Three qubits on a chain with antisymmetric exchange, and one mode with transverse coupling

With Pauli matrices X, Y, Z and an untruncated oscillator a, in units of a's quantum,
H = 1.5(Z₁ + Z₂ + Z₃) − 0.25(X₁Z₂ − Z₁X₂ + X₂Z₃ − Z₂X₃) + a†a + 0.8(X₁ − X₃)(a + a†).
Bound the ground energy E from below, by sums of squares and by constraints on the ground state's moments.

Bounds are rounded outwards (lower ones down, upper ones up). Gaps and percentages come from the printed numbers, unless stated otherwise.

H is real. A Ritz state with up to 16 quanta gives E ≤ −5.4376601, which is S ≈ 0.896 below the uncoupled level at −4.542. Dropping the square A†A with A = 0.8(X₁ − X₃) + a leaves −1.28 + 1.5(Z₁ + Z₂ + Z₃) − 0.25(X₁Z₂ − Z₁X₂ + X₂Z₃ − Z₂X₃) + 1.28X₁X₃, so E ≥ −6.1277, a gap of 0.77 S.

Any other squares A†A may be dropped too, if what remains acts on the qubits alone. Letting A combine a, a† and qubit operators of the same symmetry gives −5.4869, closing 93% of that gap. Further terms in A, the best pair first, with the runners-up in brackets:
X₁a and X₁a†: −5.43831, 99.9% closed (in their place, the pair with X₃a would reach about −5.43831 and that with X₁Z₂a −5.43831).

Pruned and rounded, such a certificate is H = R + Σ Qᵢⱼvᵢ†vⱼ, with Q positive semidefinite and given by its lower triangle:
v = (X₁, iY₁, X₃, iY₃, Z₁Z₂, Z₁X₃, Z₂Z₃, a, a†),
Q = [0.653; −0.344, 0.343; −0.683, 0.482, 0.808; 0.341, −0.339, −0.477, 0.337; 0.022, −0.098, −0.089, 0.097, 0.048; −0.023, 0.101, 0.091, −0.1, −0.049, 0.051; 0.028, −0.123, −0.111, 0.122, 0.059, −0.061, 0.075; 0.676, −0.186, −0.579, 0.184, −0.069, 0.071, −0.086, 0.885; 0.124, −0.186, −0.221, 0.184, 0.069, −0.071, 0.086, 0, 0.115].
Expanding reproduces H's terms with oscillators, here up to adjoints:
X₁a: 0.676 + 0.124 = 0.8
X₃a: −0.579 − 0.221 = −0.8
a†a: 0.885 + 0.115 = 1
iY₁a: 0.186 − 0.186 = 0
iY₃a: −0.184 + 0.184 = 0
Z₁Z₂a: −0.069 + 0.069 = 0
Z₁X₃a: 0.071 − 0.071 = 0
Z₂Z₃a: −0.086 + 0.086 = 0
What remains is R = −2.43 + 0.63Z₁ + 1.5Z₂ + 0.546Z₃ − 0.054X₁Z₂ + 0.25(Z₁X₂ − X₂Z₃) + 1.164X₁X₃ + 0.678Y₁Y₃ − 0.318Z₁Z₃ + 0.104Z₂X₃ − 0.056X₁Z₂Z₃ + 0.178Z₁Z₂X₃, whose lowest eigenvalue gives E ≥ −5.524. This short version closes 87% of the first gap.

Allowing every A that is linear in the oscillator is the same as minimizing ⟨H⟩ over moments of degree 2 with all ⟨A†A⟩ ≥ 0, and gives −5.43781. An eigenstate also has ⟨[H, O]⟩ = 0, which that optimum violates. Of the most violated cases, these four gain most, with shares from unrounded bounds:
[H, Z₁Z₃a] = −0.8i(Y₁Z₃ − Z₁Y₃) − Z₁Z₃a + 0.5i(Y₁Z₂Z₃a − Z₁Z₂Y₃a) − 1.6i(Y₁Z₃a² + Y₁Z₃a†a − Z₁Y₃a² − Z₁Y₃a†a) has the mean 0.0052. Imposed alone, it closes 2.3% of what is left.
[H, Z₁Z₂Z₃a] = −0.8i(Y₁Z₂Z₃ − Z₁Z₂Y₃) + 0.5i(Z₁Y₂a + Y₁Z₃a − Z₁Y₃a − Y₂Z₃a) − Z₁Z₂Z₃a − 1.6i(Y₁Z₂Z₃a² + Y₁Z₂Z₃a†a − Z₁Z₂Y₃a² − Z₁Z₂Y₃a†a) has the mean −0.0052. Imposed alone, it closes 2.2% of what is left.
[H, Y₁Z₂Y₃a] = −0.8i(Y₁Z₂Z₃ − Z₁Z₂Y₃) + 0.5i(Y₁Z₃a − Z₁Y₃a) − 3i(X₁Z₂Y₃a + Y₁Z₂X₃a) − Y₁Z₂Y₃a − 1.6i(Y₁Z₂Z₃a² + Y₁Z₂Z₃a†a − Z₁Z₂Y₃a² − Z₁Z₂Y₃a†a) has the mean −0.0053. Imposed alone, it closes 1.8% of what is left.
[H, Y₁Y₃a] = −0.8i(Y₁Z₃ − Z₁Y₃) − 3i(X₁Y₃a + Y₁X₃a) − Y₁Y₃a − 0.5i(X₁X₂Y₃a − Y₁X₂X₃a − Y₁Z₂Z₃a + Z₁Z₂Y₃a) − 1.6i(Y₁Z₃a² + Y₁Z₃a†a − Z₁Y₃a² − Z₁Y₃a†a) has the mean 0.0052. Imposed alone, it closes 1.8% of what is left.
A ground state has ⟨O†[H, O]⟩ ≥ 0 as well, since O cannot lower its energy. One case limits the fourth moment:
O = a²: ⟨1.6(X₁a†²a − X₃a†²a) + 2a†²a²⟩ ≤ 0.

In the table O runs over the products whose commutator fits the degree, and ⟨Oᵢ†[H, Oⱼ]⟩ is a positive matrix. A row keeps the bound from a subset of its constraints if that came out higher.
constraints | moments | lower bound | gap/S | time
degree 2: squares | 199 | −5.43781 | 1.7e-4 | 80 ms
and [H, O] | 199 | −5.437673 | 1.4e-5 | 0.1 s
and O†[H, O] | 199 | −5.437673* | 1.4e-5 | 0.9 s
degree 4: squares alone | 491 | −5.43781 | 1.7e-4 | 0.6 s
and O†[H, O] for O = a² | 491 | −5.437725 | 7.2e-5 | 0.5 s
and [H, O] | 491 | −5.4376690 | 9.9e-6 | 0.8 s
and O†[H, O] | 491 | −5.4376690* | 9.9e-6 | 30 s
*Proved, but the solver was too inaccurate to tell whether these constraints give more.
Squares of degree 4 alone gain nothing, as their quartic terms cannot cancel. The solver's residuals are bounded with the ground state's ‖aᵏψ‖ ≤ 1.6ᵏ, which follows from taking those powers for O. Maximizing ⟨H⟩ under the last row's constraints gives E ≤ −5.4365 with no trial state.

With ⟨H⟩ held below the Ritz bound, the sixth row encloses these moments of the equal mixture of ground states:
moment | first row's optimum (uncertified) | proved
⟨Z₁⟩ | −0.574 | [−0.5742, −0.5740]
⟨Z₂⟩ | −0.998 | [−0.9979, −0.9978]
⟨Z₃⟩ | −0.574 | [−0.5742, −0.5740]
⟨X₁Z₂⟩ | 0.789 | [0.7904, 0.7907]
⟨Z₁X₂⟩ | −0.037 | [−0.0372, −0.0370]
⟨X₂Z₃⟩ | 0.037 | [0.0370, 0.0372]
⟨Z₂X₃⟩ | −0.789 | [−0.7907, −0.7904]
⟨X₁a⟩ | −1.077 | [−1.0779, −1.0776]
⟨X₃a⟩ | 1.077 | [1.0776, 1.0779]